The dipole polarizability of a well with a hard wall, in three dimensions

One particle moves in the 3D continuum with H = −½∇² + V and V = −3/(1 − r²) for r < 1, with a hard wall at r = 1. The positive function ψ = 1 − r² solves Hψ = Eψ with E = 0, and so is the ground state. For W = r cos θ, bound α = 2⟨Wψ|(H − E)⁻¹|Wψ⟩/⟨ψ|ψ⟩ from both sides, using only averages in ψ. Bounds are rounded outwards. Widths are taken from the printed bounds; other table entries, intermediate steps and diagnostics use unrounded values.

As an exception, percentages come from the printed numbers.

The density ψ² has ⟨r²⟩ = 1/3 and ⟨r⁴⟩ = 5/33. With u = rψ′/ψ, ⟨u²⟩ = 15/2, ⟨u²r²⟩ = 35/6 and ⟨u²r⁴⟩ = 105/22, and by parts ⟨2urᵏ⟩ = −(k + 3)⟨rᵏ⟩. The angular factor Y = cos θ has mean square 1/3, and −r²∇²Y = 2Y.

For a trial response Fψ, the energy above E is ½⟨|∇F|²⟩, so Hylleraas's principle reads α ≥ ⟨4FW − |∇F|²⟩. With F = f(r)Y this is (1/3)⟨4fr − f′² − 2f²/r²⟩. The best multiple of r gives Kirkwood's α ≥ (1/3)×(2/3)²/3 = 4/81 ≈ 0.04938. Adding r³ gives the matrix [3, 5/3; 5/3, 5/3] and source v = (2/3, 10/33), so f = 3r/11 − r³/11 and α ≥ (1/3)×(56/363) = 56/1089 ≈ 0.051423.

From above, take any flow J that carries the induced charge, −∇·(ψ²J) = 2ψ²W. Then ⟨4FW − |∇F|²⟩ = ⟨|J|² − |J − ∇F|²⟩, so α ≤ ⟨|J|²⟩ (Thomson's principle), with no need for a gap. For J = aY r̂ + br∇Y, any a(r) fixes 2b = 2r² + ra′ + (2 + 2u)a, and α ≤ (1/3)⟨a² + 2b²⟩. A purely angular flow gives α ≤ (2/3)⟨r⁴⟩ = 10/99 ≈ 0.1011. For a = c, the bound is (1/6)[20/33 − 2×2c + Bc²], with B = 4×(15/2) − 6 = 24. At c = 1/12 it is α ≤ 29/396 ≈ 0.07324. Two terms have B = [24, 50/3; 50/3, 40/3] and the source 3v, so a = 3/11 − 3r²/11 and α ≤ 56/1089 ≈ 0.051424.

With n terms on each side (powers 1, 3, 5, 7, … in f, and one lower in a):
n | ms | α ≥ | α ≤ | width/α
1 | 0.5 | 0.0493 | 0.0733 | 47%
2 | 1 | 56/1089 | 56/1089 | 0

The bounds meet, so J = ∇F and α is exact. Kirkwood's value, 4/81, is 4.0% too low. Read backwards with the last row, Unsöld's α ≤ 2⟨W²⟩/Δ limits the gap Δ from E to this channel's spectrum to at most 4.322.